Temple's inequality by Wick ordering in two dimensions

(a) A particle in two dimensions has H = −∇² + V with V = 2x²y² + y⁴/4 + 4x² (ħ²/2m = 1). E₀ is its lowest energy. Enclose E₀ from the mean and variance of H in a Gaussian.
(b) As in (a), with V = 2x²y² + y⁴/2 + 4x².

Bounds are rounded outwards (lower ones down, upper ones up), and energy variances are rounded up. Gaps and percentages come from the rounded numbers as printed.

(a) The ground state is unchanged by every reversal of coordinates that keeps V; let E₁ be the next such level. With V₀ = 4x² + y²,
  V − V₀ = (1/4)(y² − 2)² + 2x²y² − 1
V₀'s first such excited state is the one that grows as y² times its Gaussian, at 2 + 1 + 2 + 2 = 7, so E₁ ≥ 7 − 1 = 6 = ρ. If E₁ ≥ ρ, then (H − E₀)(H − ρ) ≥ 0, so a state of mean energy η < ρ and variance σ² gives Temple's bounds η − σ²/(ρ − η) ≤ E₀ ≤ η.

If a Gaussian φ² gives x the variance α, the Wick powers :x²: = x² − α, :x³: = x³ − 3αx and :x⁴: = x⁴ − 6αx² + 3α² are orthogonal, with ⟨(:xⁿ:)²⟩ = n!αⁿ. Mixed powers are their products. In them, the constant term of Hφ/φ is η and the rest gives σ².

Take φ = e^(−x² − y²/2), with variances (1/4, 1/2). Then
  Hφ/φ = 2x²y² + y⁴/4 − y² + 3
    = 2:x²y²: + (1/4):y⁴: + :x²: + (1/4):y²: + 47/16
  σ² = 2²(1/16) + (1/4)²(3/2) + (1/8) + (1/4)²(1/2) ≤ 0.5
with 50% of that from :x²y²:. So η = 47/16 and E₀ ≥ 47/16 − 0.5/(6 − 47/16) = 2175/784 > 2.774.

Take φ = e^(−9x²/8 − 5y²/8), with variances (2/9, 2/5). Then
  Hφ/φ = 2x²y² + y⁴/4 − 17x²/16 − 25y²/16 + 7/2
    = 2:x²y²: + (1/4):y⁴: − (21/80):x²: − (373/720):y²: + 881/300
  σ² = 2²(64/2025) + (1/4)²(384/625) + (21/80)²(8/81) + (373/720)²(8/25) ≤ 0.258
with 49% of that from :x²y²:. So η = 881/300 and E₀ ≥ 881/300 − 0.258/(6 − 881/300) > 2.852.

So 2.852 ≤ E₀ ≤ 2.937, a gap of 2.9% of the zero-point energy. Numerically (uncertified) E₀ ≈ 2.9032. On the same scale the lower bounds 2.774 and 2.852 miss it by 4.5% and 1.8%, and the upper bounds 2.938 and 2.937 by 1.2% and 1.2%.

(b) With V₀ = 4x² + 9y²/4,
  V − V₀ = (1/2)(y² − 9/4)² + 2x²y² − 81/32
V₀'s first such excited state is the one that grows as y² times its Gaussian, at 2 + 3/2 + 3 + 3 = 19/2, so E₁ ≥ 19/2 − 81/32 > 69/10 = ρ.

Take φ = e^(−x² − y²), with variances (1/4, 1/4). Then
  Hφ/φ = 2x²y² + y⁴/2 − 4y² + 4
    = 2:x²y²: + (1/2):y⁴: + (1/2):x²: − (11/4):y²: + 103/32
  σ² = 2²(1/64) + (1/2)²(3/32) + (1/2)²(1/8) + (11/4)²(1/8) ≤ 1.07
with 88% of that from :y²:. So η = 103/32 and E₀ ≥ 103/32 − 1.07/(69/10 − 103/32) > 2.928.

Take φ = e^(−9x²/8 − 5y²/8), with variances (2/9, 2/5). Then
  Hφ/φ = 2x²y² + y⁴/2 − 17x²/16 − 25y²/16 + 7/2
    = 2:x²y²: + (1/2):y⁴: − (21/80):x²: + (59/720):y²: + 917/300
  σ² = 2²(64/2025) + (1/2)²(384/625) + (21/80)²(8/81) + (59/720)²(8/25) ≤ 0.289
with 53% of that from :y⁴:. So η = 917/300 and E₀ ≥ 917/300 − 0.289/(69/10 − 917/300) > 2.981.

So 2.981 ≤ E₀ ≤ 3.057, a gap of 2.5% of the zero-point energy. Numerically (uncertified) E₀ ≈ 3.0378. On the same scale the lower bounds 2.928 and 2.981 miss it by 3.6% and 1.9%, and the upper bounds 3.219 and 3.057 by 6.0% and 0.63%.